LiH³⁺ at a bond length of 1.5 in a trap, lowest π state: a lower bound from the local energy, built term by term

An electron moves around two fixed nuclei on the z axis: A, of charge 3, at z = −0.75, and B, of charge 1, at z = 0.75. Its distances are a from A, b from B and r from the origin. A harmonic trap of frequency 4 is centred on the origin. E is the lowest level with angular momentum 1 about the z axis. In atomic units, without the constant Coulomb energy between A and B,
  H = −∇²/2 + V, with V = −3/a − 1/b + 8r².
A large variational calculation gives E ≈ 5.57103 (computed). The task is to prove a lower bound without a basis set.

Use the prolate spheroidal coordinates λ = 2(a + b)/3 and μ = 2(a − b)/3, and let p = λ² − μ², so that λ ≥ 1, −1 ≤ μ ≤ 1 and V = 9(−1 + λ² + μ²)/2 − 16λ/(3p) + 8μ/(3p). The lowest state is unique and has no nodes beyond those that its symmetry forces, so it is χ times a function of λ and μ, where χ = x + iy. As ∇²χ = 0, ∇²(χf) = χΔf, where Δf = ∇²f + 2∇χ·∇f/χ. Then
  |∇λ|² = 16(λ² − 1)/(9p), |∇μ|² = 16(1 − μ²)/(9p), ∇λ·∇μ = 0, Δλ = 64λ/(9p), Δμ = −64μ/(9p).

The local energy of φ = χ exp(−S) is
  W = Hφ/φ = V + ΔS/2 − |∇S|²/2.
For any state ψ of this form, integration by parts gives ⟨ψ|H − W|ψ⟩ = ∫|∇ψ − ψ∇φ/φ|²/2 ≥ 0, so E ≥ inf W (Barta's inequality). Here S must be finite inside the region. It may have cusps, but no kink across a surface, which would add a delta function to W. W is concave in the coefficients of S, so optimizing them is a convex problem with one constraint for each configuration, and only a few constraints are active. Adding a multiple of f to S changes W at the rate Δf/2 − ∇S·∇f. It can raise the best bound by at most its coefficient times the sum of these rates, weighted by the active constraints' Lagrange multipliers. Limits are for ε → 0⁺. Where W diverges, the constraint is that its leading coefficient is not negative, and the rates are those of that coefficient. The rates use the printed coefficients. Multipliers and optimized values are only computed. The multipliers add up to 1, apart from those where W diverges, and negligible ones are left out. “Proved” means that W ≥ the bound, with its denominators cleared, was verified rigorously for all configurations by Bernstein subdivision. Proved bounds are rounded down, and the gaps and their percentages come from the bounds and E as printed.

Start with S = αλ + βμ, for which
  W = −8α²(λ² − 1)/(9p) − 8β²(1 − μ²)/(9p) + 9(−1 + λ² + μ²)/2 + 16(2α − 3)λ/(9p) + 8(3 − 4β)μ/(9p).
With β = 0.2 and α = 3.4, E ≥ 3.98 is proved, which leaves a gap of 1.6 to the computed E.
At the optimum, the active constraint is:
  (1) λ = 1.34, μ = −0.1 (0.93 from A): multiplier 1

Each new term comes from a scan of simple ones, with constants sized from the variational wave function. Every candidate in turn is added, with all the coefficients roughly optimized, and one is picked by how much of the gap it closes, with a penalty for a long Δf. The other candidates shown are sampled afterwards, favouring those that gain, but leaving out any that beat it or nearly tie. Pairs of the candidates shown are tried too, though some may be skipped. A pair is kept only if it looks clearly better than those tried that include the term picked and have no tiny coefficient. The search also tries dropping a term that it added earlier, or changing any constant in it. These tries are reported only when they are adopted.

Round 1. About 50 candidates are tried for a term γf, including these:
  f = ln(1 + λ), Δf = (64λ/(1 + λ) − 16(λ² − 1)/(1 + λ)²)/(9p).
  f = 1/λ, Δf = −32(1/λ³ + 1/λ)/(9p).
  f = λ/(5 + λ), Δf = (64λ/(5 + λ) + 32(1 − 3λ²)/(5 + λ)² + 32(λ³ − λ)/(5 + λ)³)/(9p).
  f = μ⁶, Δf = 32(5μ⁴ − 9μ⁶)/(3p).
  f = μ⁴, Δf = 64(3μ² − 7μ⁴)/(9p).
  f = λμ, Δf = 0.
  f = μ³, Δf = 32(μ − 3μ³)/(3p).
With all the coefficients optimized again:
  f | rate at (1) | best γ | bound
  ln(1 + λ) | −0.083 | −9.4 | 4.63
  1/λ | 0.34 | 1.6 | 4.46
  λ/(5 + λ) | −0.019 | −47 | 4.69
  μ⁶ | 0.0015 | no gain (meaning under about 1% of what is left to gain)
  μ⁴ | 0.059 | no gain
  λμ | 0.0052 | no gain
  μ³ | −0.30 | −0.20 | 4.04
Keep λ/(5 + λ), so that S = αλ + βμ + γλ/(5 + λ).
With γ = −47, β = 0.2 and α = 9.4, E ≥ 4.67 is proved, which leaves a gap of 0.90.
At the optimum, the active constraints are:
  (1) λ = 1.44, μ = −0.1 (1.0 from A): multiplier 0.79
  (2) λ = 1, μ = −0.1 (between A and B, 0.68 from A): multiplier 0.21
Constraint (2) lies on λ = 1, where
  W = −8β²/9 + 9μ²/2 + 8(36α + 5γ − 54)/(81(1 − μ²)) + 8(3 − 4β)μ/(9(1 − μ²)).

Round 2. About 40 candidates are tried for a term δf, including these:
  f = 1/(5 + λ − μ), Δf = (32(λ² − μ²)/(5 + λ − μ)³ − 64(λ + μ)/(5 + λ − μ)²)/(9p).
  f = λμ.
  f = μ³/λ, Δf = 32(3μ/λ − μ³/λ³ − 10μ³/λ)/(9p).
  f = μ⁶.
  f = ln(4 + μ), Δf = (16(μ² − 1)/(4 + μ)² − 64μ/(4 + μ))/(9p).
  f = ln(4 − μ), Δf = (64μ/(4 − μ) − 16(1 − μ²)/(4 − μ)²)/(9p).
With all the coefficients optimized again:
  f | rates at (1), (2) | weighted sum | best δ | bound
  1/(5 + λ − μ) | 0.029, −0.089 | 0.0042 | 60 | 4.85
  λμ | 0.0997, −0.356 | 0.0040 | no gain
  μ³/λ | −0.18, −0.53 | −0.25 | −0.19 | 4.73
  μ⁶ | 0.0013, 0.0027 | 0.0016 | no gain
  ln(4 + μ) | −0.028, −0.058 | −0.034 | −12 | 5.05
  ln(4 − μ) | −0.026, −0.054 | −0.032 | −19 | 5.26
Keep ln(4 − μ), so that S = αλ + βμ + γλ/(5 + λ) + δ ln(4 − μ).
With δ = −18.6, γ = −49, β = −4.21 and α = 9.55, E ≥ 5.25 is proved, which leaves a gap of 0.32.
At the optimum, the active constraints are:
  (1) λ = 1.45, μ = −0.1 (1.0 from A): multiplier 0.89
  (2) λ = 1, μ = −0.1 (between A and B, 0.68 from A): multiplier 0.11
  (3) λ = 1, μ = ε − 1 (at A): εW → 16α/9 + 16β/9 + 20γ/81 − 16δ/45 − 4, multiplier 0.16
  (4) λ = 1 + ε, μ = 1 (at B): εW → 16α/9 − 16β/9 + 20γ/81 + 16δ/27 − 4/3, multiplier 0.096

Round 3. About 40 candidates are tried for a term ηf, including these:
  f = μ/(0.5 + λ), Δf = (−64μ/(0.5 + λ) − 64λμ/(0.5 + λ)² + 32μ(λ² − 1)/(0.5 + λ)³)/(9p).
  f = μ⁵, Δf = 320(μ³ − 2μ⁵)/(9p).
  f = μ⁶.
  f = ln(0.5 + λ² − μ²), Δf = (64(λ² − μ² − λ⁴ + μ⁴)/(0.5 + λ² − μ²)² − 32(2 − 5λ² − 5μ²)/(0.5 + λ² − μ²))/(9p).
  f = ln(1.3 + μ), Δf = (16(μ² − 1)/(1.3 + μ)² − 64μ/(1.3 + μ))/(9p).
  f = μ²/(0.5 + μ²), Δf = 64(1 − 11μ² − 2μ⁴)/(9(1 + 2μ²)³(λ² − μ²)).
With all the coefficients optimized again:
  f | rates at (1), (2), (3), (4) | weighted sum | best η | bound
  μ/(0.5 + λ) | −0.092, 0.012, 2.0, −2.0 | 0.047 | no gain
  μ⁵ | −0.0085, −0.018, 8.9, −8.9 | 0.56 | no gain
  μ⁶ | 0.0013, 0.0027, −11, −11 | −2.8 | −0.14 | 5.42
  ln(0.5 + λ² − μ²) | −1.6, 3.6, 14, 14 | 2.6 | no gain
  ln(1.3 + μ) | −0.38, −0.80, 5.9, −0.77 | 0.44 | 0.042 | 5.27
  μ²/(0.5 + μ²) | 1.5, 3.2, −0.79, −0.79 | 1.5 | 0.12 | 5.36
Keep μ⁶, so that S = αλ + βμ + γλ/(5 + λ) + δ ln(4 − μ) + ημ⁶.
With η = −0.14, δ = −24, γ = −50, β = −5.55 and α = 9.66, E ≥ 5.413 is proved, which leaves a gap of 0.16.
At the optimum, the active constraints are:
  (1) λ = 1.45, μ = −0.19 (0.95 from A): multiplier 0.66
  (2) λ = 1.447, μ = 0.72 (0.55 from B): multiplier 0.15
  (3) λ = 1, μ = −0.2 (between A and B, 0.60 from A): multiplier 0.14
  (4) λ = 1, μ = −0.6 (between A and B, 0.30 from A): multiplier 0.05

Round 4. About 35 candidates are tried for a term ζf, including these:
  f = ln(λ² + μ²), Δf = 32(2 + 3λ² + 3μ²)/(9(λ² + μ²)²).
  f = ln(2 + μ), Δf = (16(μ² − 1)/(2 + μ)² − 64μ/(2 + μ))/(9p).
  f = ln(1.3 + μ).
  f = μ³.
  f = 1/λ.
  f = 1/(2 − μ), Δf = (32(1 − μ²)/(2 − μ)³ − 64μ/(2 − μ)²)/(9p).
  f = ln(0.3 + λ²μ²), Δf = (32(λ² − μ²)/(0.3 + λ²μ²) + 64(λ²μ⁴ − λ⁴μ²)/(0.3 + λ²μ²)²)/(9p).
With all the coefficients optimized again:
  f | rates at (1), (2), (3), (4) | weighted sum | best ζ | bound
  ln(λ² + μ²) | −1.4, −2.9, 8.5, 5.4 | 0.10 | no gain
  ln(2 + μ) | −0.028, −0.95, −0.025, 2.3 | −0.049 | −0.57 | 5.437
  ln(1.3 + μ) | −0.18, −1.3, −0.33, 3.6 | −0.18 | −0.15 | 5.436
  μ³ | −0.45, −2.7, −1.0, 0.91 | −0.80 | −0.039 | 5.439
  1/λ | 0.77, 1.0, −3.7, −5.6 | −0.14 | −0.73 | 5.499
  1/(2 − μ) | 0.12, −1.3, 0.26, 0.66 | −0.046 | −1.1 | 5.449
  ln(0.3 + λ²μ²) | 2.2, −7.5, 4.3, −1.1 | 0.87 | no gain
Keep 1/λ, so that S = αλ + βμ + γλ/(5 + λ) + δ ln(4 − μ) + ημ⁶ + ζ/λ.
With ζ = −0.7, η = −0.14, δ = −24.2, γ = −68, β = −5.6 and α = 11.505, E ≥ 5.496 is proved, which leaves a gap of 0.075.
At the optimum, the active constraints are:
  (1) λ = 1.175, μ = −0.2 (0.73 from A): multiplier 0.6192
  (2) λ = 1.593, μ = 0.72 (0.65 from B): multiplier 0.19
  (3) λ = 1.6, μ = −0.6 (0.75 from A): multiplier 0.16
  (4) λ = 1.6, μ = −0.2 (1.1 from A): multiplier 0.03
  (5) λ = 1.17, μ = −0.6 (0.43 from A): multiplier 0.0008

Round 5. About 35 candidates are tried for a term κf, including these:
  f = 1/(5 + λ − μ).
  f = μ³.
  f = μ³/λ.
  f = ln(1.3 − μ), Δf = (64μ/(1.3 − μ) − 16(1 − μ²)/(1.3 − μ)²)/(9p).
  f = μ²/(0.05 + μ²), Δf = (32(1 − 5μ²)/(0.05 + μ²) + 32(9μ⁴ − 5μ²)/(0.05 + μ²)² + 128(μ⁴ − μ⁶)/(0.05 + μ²)³)/(9p).
  f = ln(5 + λ − μ), Δf = (64(λ + μ)/(5 + λ − μ) + 16(μ² − λ²)/(5 + λ − μ)²)/(9p).
With all the coefficients optimized again:
  f | rates at (1), (2), (3), (4), (5) | weighted sum | best κ | bound
  1/(5 + λ − μ) | −0.023, 0.026, 0.073, 0.055, 0.012 | 0.0040 | no gain
  μ³ | −0.72, −2.1, 0.27, −0.39, 0.59 | −0.81 | −0.041 | 5.518
  μ³/λ | −0.61, −0.83, −0.10, −0.25, 0.75 | −0.56 | −0.038 | 5.509
  ln(1.3 − μ) | −0.50, 2.7, −0.66, −0.27, −1.4 | 0.089 | 0.45 | 5.529
  μ²/(0.05 + μ²) | −6.9, −0.61, −0.78, −3.7, −1.7 | −4.6 | −0.00079 | 5.502
  ln(5 + λ − μ) | 0.171, −0.128, −0.508, −0.356, −0.0645 | −0.010 | no gain
Keep ln(1.3 − μ), so that S = αλ + βμ + γλ/(5 + λ) + δ ln(4 − μ) + ημ⁶ + ζ/λ + κ ln(1.3 − μ).
With κ = 0.4, ζ = −0.7, η = −0.09, δ = −28.5, γ = −68, β = −6.345 and α = 11.5, E ≥ 5.526 is proved, which leaves a gap of 0.045.

In all, S = 11.5λ − 6.345μ − 68λ/(5 + λ) − 28.5 ln(4 − μ) − 0.09μ⁶ − 0.7/λ + 0.4 ln(1.3 − μ)
gives E ≥ 5.526. The gap is 2.8% of the first one. Optimized, all the terms give 5.529, and leaving out one that was added earlier would give:
  without λ/(5 + λ): 5.17
  without ln(4 − μ): 5.26
  without μ⁶: 5.36
  without 1/λ: 5.449